The spectral gap from a supersymmetric partner

(a) On the line let W = −(1/2)e^(−2x) + (1/4)e^x and H₋ = −d²/dx² + W² − W′. Bound the gap Δ above its ground state.
(b) As in (a), with W = −2e^(−2x) + (1/4)e^x.

Bounds are rounded outwards (lower ones down, upper ones up). Percentages come from the rounded numbers as printed.

(a) With Q = d/dx + W, H₋ = Q†Q annihilates the normalizable exp(−∫W). QQ† has the same spectrum without that zero, so Δ is the lowest level of H = QQ† = −d²/dx² + V, with V = W² + W′. Put y = e^(−x) > 0, so that y′ = −y and V = y⁴/4 + y² − y/4 + 1/(4y) + 1/(16y²).

As H = H₋ + 2W′ and
  y(2W′ − 3/2) = 2y³ − 3y/2 + 1/2 = (y − 1/2)²(2y + 2) ≥ 0
the Bakry–Émery bound is Δ ≥ 3/2 = 1.5.

For real w(x), integrating ‖ψ′ + wψ‖² by parts gives H = A†A + U, with A = d/dx + w and U = V + w′ − w². As A†A ≥ 0, Δ ≥ inf U, and a number lies under U if the difference can be written with no negative term.

With w = by + a, U = y⁴/4 + (1 − b²)y² − (2ab + b + 1/4)y − a² + 1/(4y) + 1/(16y²), and inf U is largest near a = 1.02 and b = −2.08. For w = 1 − 2y,
  w′ = 2y and w² = 4y² − 4y + 1
  U = y⁴/4 − 3y² + 23y/4 − 1 + 1/(4y) + 1/(16y²)
  y²(U − 11/6) = y⁶/4 − 3y⁴ + 23y³/4 − 17y²/6 + y/4 + 1/16 = y(y − 2/5)²[(1/4)y(y − 2)² + (6/5)(y − 97/60)² + 833/3000] + (269/750)(y − 5/12)² + 149y/56250 + 1/4320 ≥ 0
so Δ ≥ 11/6 > 1.833.

With w = ky + b + a/y, U = y⁴/4 + (1 − k²)y² − (2bk + k + 1/4)y − 2ak − b² + (−2ab + a + 1/4)/y + (1/16 − a²)/y², and inf U is largest near a = 0.250, b = 0.478 and k = −1.74. For w = −7y/4 + 1/2 + 1/(4y),
  w′ = 7y/4 + 1/(4y) and w² = 49y²/16 − 7y/4 − 5/8 + 1/(4y) + 1/(16y²)
  U = y⁴/4 − 33y²/16 + 13y/4 + 5/8 + 1/(4y)
  y(U − 111/50) = y⁵/4 − 33y³/16 + 13y²/4 − 319y/200 + 1/4 = (y − 3/8)²[(1/4)y(y − 3/2)² + (15/16)(y − 43/32)² + 1001/16384] + (1/512)(y − 5/4)² + 213y/409600 + 5/16384 ≥ 0
so Δ ≥ 111/50 = 2.22.

No orthogonality is needed for an upper bound on the partner. Take ψ = φ = y² e^(−3y), so that ψ′/φ = 3y − 2. Averaging over the normalized φ², ⟨yⁿ⁺¹⟩/⟨yⁿ⟩ = (n + 4)/6, so ⟨1/y²⟩ = 6, ⟨1/y⟩ = 2, ⟨y⟩ = 2/3, ⟨y²⟩ = 5/9 and ⟨y⁴⟩ = 35/54. Then
  kinetic = ⟨9y² − 12y + 4⟩ = 5 − 8 + 4 = 1
  potential = ⟨y⁴/4 + y² − y/4 + 1/(4y) + 1/(16y²)⟩ = 35/216 + 5/9 − 1/6 + 1/2 + 3/8 = 77/54
and Δ ≤ 1 + 77/54 = 131/54 < 2.426.

So 2.220 ≤ Δ ≤ 2.426, a gap of 8.9% of Δ itself. Numerically (uncertified) Δ ≈ 2.3086. On the same scale the lower bounds 1.500, 1.833 and 2.220 miss it by 35%, 21% and 3.8%, and the upper by 5.1%.

(b) Put y = e^(−x) > 0, so that y′ = −y and V = 4y⁴ + 4y² − y + 1/(4y) + 1/(16y²).

As H = H₋ + 2W′ and
  y(2W′ − 19/8) = 8y³ − 19y/8 + 1/2 = (y − 1/3)²(8y + 71/96) + (147/32)(y − 19/63)² ≥ 0
the Bakry–Émery bound is Δ ≥ 19/8 = 2.375.

With w = by + a, U = 4y⁴ + (4 − b²)y² − (2ab + b + 1)y − a² + 1/(4y) + 1/(16y²), and inf U is largest near a = 1.55 and b = −4.54. For w = 3/2 − 13y/3,
  w′ = 13y/3 and w² = 169y²/9 − 13y + 9/4
  U = 4y⁴ − 133y²/9 + 49y/3 − 9/4 + 1/(4y) + 1/(16y²)
  y²(U − 853/300) = 4y⁶ − 133y⁴/9 + 49y³/3 − 382y²/75 + y/4 + 1/16 = (y − 3/10)²[(y − 9/10)²(4y² + 48y/5 + 77/225) + 277y/375 + 506/1875] + (829/2500)(y − 1/5)² ≥ 0
so Δ ≥ 853/300 > 2.843.

With w = ky + b + a/y, U = 4y⁴ + (4 − k²)y² − (2bk + k + 1)y − 2ak − b² + (−2ab + a + 1/4)/y + (1/16 − a²)/y², and inf U is largest near a = 0.250, b = 0.631 and k = −3.52. For w = −7y/2 + 5/8 + 1/(4y),
  w′ = 7y/2 + 1/(4y) and w² = 49y²/4 − 35y/8 − 87/64 + 5/(16y) + 1/(16y²)
  U = 4y⁴ − 33y²/4 + 55y/8 + 87/64 + 3/(16y)
  y(U − 213/64) = 4y⁵ − 33y³/4 + 55y²/8 − 63y/32 + 3/16 = (y − 1/4)²[(y − 2/3)²(4y + 19/3) + (y − 5/12)² + 5/432] ≥ 0
so Δ ≥ 213/64 > 3.328.

Take ψ = φ = y^(5/2) e^(−6y), so that ψ′/φ = 6y − 5/2. Averaging over the normalized φ², ⟨yⁿ⁺¹⟩/⟨yⁿ⟩ = (n + 5)/12, so ⟨1/y²⟩ = 12, ⟨1/y⟩ = 3, ⟨y⟩ = 5/12, ⟨y²⟩ = 5/24 and ⟨y⁴⟩ = 35/432. Then
  kinetic = ⟨36y² − 30y + 25/4⟩ = 15/2 − 25/2 + 25/4 = 5/4
  potential = ⟨4y⁴ + 4y² − y + 1/(4y) + 1/(16y²)⟩ = 35/108 + 5/6 − 5/12 + 3/4 + 3/4 = 121/54
and Δ ≤ 5/4 + 121/54 = 377/108 < 3.491.

So 3.328 ≤ Δ ≤ 3.491, a gap of 4.8% of Δ itself. Numerically (uncertified) Δ ≈ 3.3989. On the same scale the lower bounds 2.375, 2.843 and 3.328 miss it by 30%, 16% and 2.1%, and the upper by 2.7%.